Temple's bound with a proved gap for an 11-site piece of the triangular lattice in the Hubbard model

The sites, with one orbital each, lie on a triangular grid:

     1   2
   3   4   5   6
 7   8       9
      10  11

The 17 nearest-neighbour bonds are 1–2, 3–4–5–6, 7–8, 10–11, 1–3, 1–4, 2–4, 2–5, 3–7, 3–8, 4–8, 5–9, 6–9, 8–10 and 9–11. The Hamiltonian is H = −t Σ hᵢⱼ + U Σ nᵢ↑nᵢ↓, where hᵢⱼ = Σσ (c†ᵢσ cⱼσ + h.c.) hops along a bond. Here t = −1 and U = 1, so energies are in units of |t|.

With six electrons and total spin 1, this finite lattice model has 13,068 multiplets, with energies E₀ ≤ E₁ ≤ …. We bound E₀ from both sides, using only products of the Hamiltonian with vectors.

Bounds are rounded outwards: lower ones (including Temple's ρ) down, and upper ones (the mean energies) up. Differences and percentages come from the printed numbers.

Temple's inequality says that a state with mean energy m and variance σ² gives E₀ ≥ m − σ²/(ρ − m), provided that m < ρ ≤ E₁. It follows from ⟨(H − E₀)(H − ρ)⟩ ≥ 0. A Ritz value for E₁ is an upper bound, so it can't serve as ρ. But the repulsion is positive, so no level Eⱼ falls as U grows, and at U = 0 all are known. The one-electron levels are −2.2062, −1.7954, −1.5582, −1.4090, −0.7405, −0.5118, 0.0626, 0.7393, 1.6735, 2.2295 and 3.5162. Listing their occupations from the lowest up, the free triplets begin:

level | occupations | energy
E₀ | 2211 | −10.9704
E₁ | 2121 | −10.7332
E₂ | 2112 | −10.5840
E₃ | 1221 | −10.3224
E₄ | 22101 | −10.3019
E₅ | 1212 | −10.1732
E₆ | 22011 | −10.1527
E₇ | 221001 | −10.0732
E₈ | 21201 | −10.0647
E₉ | 1122 | −9.9360

The free E₁ gives ρ = −10.734, but at U = 1 the best trial state has m = −10.2977066, which is above it. So start from E₉ ≥ −9.937 and raise U in steps, with the start and the steps planned from the numerical low spectrum up to the final U. Eⱼ ≥ x means that at most j levels lie below x, so finding i of them in a window under x leaves at most j − i below the window, there and at all larger U. Residuals verify each value to 10⁻⁴ (0.6 s in all, without the planning).

U | known | eigenvalues found below that | conclusion
0.15 | E₉ ≥ −9.937 | −9.9526, −9.9627, −10.0333, −10.0537 | E₅ ≥ −10.054
0.3 | E₅ ≥ −10.054 | −10.0850, −10.1175 | E₃ ≥ −10.118
0.55 | E₃ ≥ −10.118 | −10.1441 | E₂ ≥ −10.145
0.85 | E₂ ≥ −10.145 | −10.1598 | E₁ ≥ −10.160

So ρ = −10.160 is valid at U = 1, whereas such a chain from E₅ or E₇ is estimated to end near −10.28 or −10.25. The trial states are Lanczos vectors grown from the free ground triplet, which has Σ⟨nᵢ↑nᵢ↓⟩ = 0.073 + 0.082 + 0.152 + 0.128 + 0.098 + 0.001 + 0.030 + 0.110 + 0.042 + 0.033 + 0.028 = 0.777, and so m ≈ −10.9704 + 1×0.777. The tridiagonal matrix begins with −10.19, −4.45, −3.37, −2.08, 0.88 on its diagonal and 0.66, 2.82, 3.37, 4.18 beside it. Lehmann's bound is Temple's for the vector of the same Krylov space that makes it highest. Widths are shares of the 0.104 that m gains in all.

Lanczos steps | m ≥ E₀ | σ² | ρ − m | Temple | width | Lehmann | width
0 | −10.1938 | 0.435 | 0.0338 | −23.1 | 12410% | −23.1 | 12410%
1 | −10.2685 | 0.101 | 0.1085 | −11.20 | 896% | −11.05 | 751%
2 | −10.286 | 0.0366 | 0.126 | −10.58 | 283% | −10.49 | 196%
3 | −10.292 | 0.0166 | 0.132 | −10.42 | 123% | −10.368 | 73%
4 | −10.294 | 0.00711 | 0.134 | −10.348 | 52% | −10.326 | 31%
6 | −10.2963 | 0.00289 | 0.1363 | −10.318 | 21% | −10.3049 | 8.3%
8 | −10.29707 | 0.00115 | 0.13707 | −10.3055 | 8.1% | −10.3001 | 2.9%
10 | −10.29735 | 0.000534 | 0.13735 | −10.3013 | 3.8% | −10.2986 | 1.2%
12 | −10.29749 | 0.000337 | 0.13749 | −10.3000 | 2.4% | −10.29807 | 0.56%
15 | −10.29762 | 0.000201 | 0.13762 | −10.2991 | 1.4% | −10.29786 | 0.23%
20 | −10.297699 | 0.000021 | 0.137699 | −10.29786 | 0.15% | −10.297741 | 0.040%
25 | −10.2977066 | 0.0000022 | 0.1377066 | −10.297723 | 0.016% | −10.297712 | 0.0052%

Taking E₀ ≈ −10.2977066, after two steps the upper bound is off by 0.012 and Temple's by 0.28. The inequality allows the admixed states to sit at ρ, 0.138 above E₀, while their typical excitation energy σ²/(m − E₀) is 0.0366/0.012 ≈ 3.1. The numerical E₁ ≈ −10.074 in place of ρ would narrow Temple's last bracket by a factor of 1.62. Temple's last bound is −10.297723, and Lehmann's best gives −10.297712 ≤ E₀ ≤ −10.2977066. This triplet is nondegenerate, with the next at least 0.1377066 higher.